Counting the levels of the Cornell potential for strangeonium

In the continuum in three dimensions, H = −2∇² + V(r), in GeV and GeV⁻¹, for two quarks of mass 0.5, with V(r) = −0.6/r + 0.15r. For E = 2.4, 2 and 1.5, limit the number N(ℓ) of levels below E with angular momentum ℓ, and the total Σ(2ℓ + 1)N(ℓ).

Limits and their constants are rounded outwards to the digits shown (lower ones down, upper ones up), before being turned into whole counts. The tables' limits and the percentages come from the printed numbers.

In t = ln r, N(ℓ) counts the levels of −d²/dt² − q below −λ², where λ = ℓ + ½ and q = r²(E − V)/2. At E = 2.4, q = 0.075r(4 + 16r − r²), which peaks at r ≈ 11 and vanishes at 16.2. As q ≤ 48.73 ≤ 7.5², only ℓ ≤ 6 can count (Hardy). Each nodal interval needs its own share of ∫q₊^p dt, where q₊ = max(q, 0) (Bargmann for p = 1, otherwise Glaser–Martin–Grosse–Thirring):
∫q₊ dt ≈ 56.037, times 1/2, gives N ≤ 28.02/λ
∫q₊² dt ≈ 1830.3, times 3/16, gives N ≤ 343.2/λ³
∫q₊⁴ dt ≈ 2994000, times 945/8192, gives N ≤ 345400/λ⁷
∫√q₊ dt ≈ 12.768, times 2/π, gives N ≤ 8.13, as V is monotonic (Calogero–Cohn)
Solvable wells in t, with y ∝ r^b, give both limits. Morse's c + A(2y − y²) has ⌈(√A − √(λ² − c))/|b| − ½⌉ levels. A negative count means none. Interval arithmetic proves:
(a) Aimed at ℓ = 0, y = (r/11)² allows q ≥ 48(2y − y²), so N ≥ ⌈2.964 − λ/2⌉.
(b) Aimed at ℓ = 0, y = (r/11)^(3/2) allows q ≤ 0.01 + 50(2y − y²), so N ≤ ⌈4.215 − 2√(λ² − 0.01)/3⌉.
The table has the three integral limits that depend on λ, which are to be rounded down, and the lettered ones, which are to be rounded up. Then come the range that all the limits prove, Calogero and Cohn's included, and the true N from a validated node count.
ℓ | p=1 | p=2 | p=4 | (a) | (b) | proved | N
0 | 56.1 | 2750 | 44300000 | 2.71 | 3.89 | 3–4 | 4
1 | 18.7 | 102 | 20300 | 2.21 | 3.22 | 3–4 | 3
2 | 11.3 | 21.97 | 566 | 1.71 | 2.55 | 2–3 | 3
3 | 8.01 | 8.01 | 53.7 | 1.21 | 1.89 | 2 | 2
4 | 6.23 | 3.77 | 9.25 | 0.71 | 1.22 | 1–2 | 1
5 | 5.10 | 2.07 | 2.27 | 0.21 | 0.55 | 1 | 1
6 | 4.32 | 1.25 | 0.71 | −0.29 | −0.11 | 0 | 0
The total, 62, is bracketed by 3 + 9 + 10 + 14 + 9 + 11 = 56 and 4 + 12 + 15 + 14 + 18 + 11 = 74. For ℓ ≤ 6, Bargmann alone allows 382, and all the integrals 177. Numerically, as λ rises from ½, N drops at λ ≈ 0.86, 2.63, 4.39 and 6.12. These have Σλ ≈ 14.00 and Σλ³ ≈ 332.7, which are 50% and 97% of their Lieb–Thirring limits, 28.02 and 343.2.

At E = 2, q = 0.3r + r² − 0.075r³, which peaks at r ≈ 9.0 and vanishes at 13.6. As q ≤ 29.03 ≤ 5.5², only ℓ ≤ 4 can count. The integrals are about 33.674, 653.39, 378900 and 10.019, so N ≤ 16.84/λ, 122.6/λ³, 43710/λ⁷ and 6.38.
(a) Aimed at ℓ = 0, y = (r/9)² allows q ≥ 29(2y − y²), so N ≥ ⌈2.192 − λ/2⌉.
(b) Aimed at ℓ = 0, y = (r/9)^(3/2) allows q ≤ 0.04 + 29(2y − y²), so N ≤ ⌈3.091 − 2√(λ² − 0.04)/3⌉.
ℓ | p=1 | p=2 | p=4 | (a) | (b) | proved | N
0 | 33.7 | 981 | 5600000 | 1.94 | 2.79 | 2–3 | 3
1 | 11.3 | 36.4 | 2560 | 1.44 | 2.10 | 2–3 | 2
2 | 6.74 | 7.85 | 71.7 | 0.94 | 1.43 | 1–2 | 2
3 | 4.82 | 2.86 | 6.80 | 0.44 | 0.77 | 1 | 1
4 | 3.75 | 1.35 | 1.17 | −0.06 | 0.10 | 0–1 | 1
The total, 35, is bracketed by 2 + 6 + 5 + 7 = 20 and 3 + 9 + 10 + 7 + 9 = 38.

At E = 1.5, q = 0.075r(4 + 10r − r²), which peaks at r ≈ 6.9 and vanishes at 10.4. As q ≤ 13.15 ≤ 4.5², only ℓ ≤ 3 can count. The integrals are about 15.5585, 135.87, 16116 and 6.9766, so N ≤ 7.780/λ, 25.48/λ³, 1860/λ⁷ and 4.45.
(a) Aimed at ℓ = 0, y = (r/6.9)² allows q ≥ 13(2y − y²), so N ≥ ⌈1.302 − λ/2⌉.
(b) Aimed at ℓ = 0, y = (r/6.9)^(3/2) allows q ≤ 0.01 + 14(2y − y²), so N ≤ ⌈1.995 − 2√(λ² − 0.01)/3⌉.
ℓ | p=1 | p=2 | p=4 | (a) | (b) | proved | N
0 | 15.6 | 204 | 239000 | 1.05 | 1.67 | 2 | 2
1 | 5.19 | 7.55 | 109 | 0.55 | 0.998 | 1 | 1
2 | 3.12 | 1.64 | 3.05 | 0.05 | 0.33 | 1 | 1
3 | 2.23 | 0.60 | 0.29 | −0.45 | −0.33 | 0 | 0
The total is exactly 2 + 3 + 5 = 10.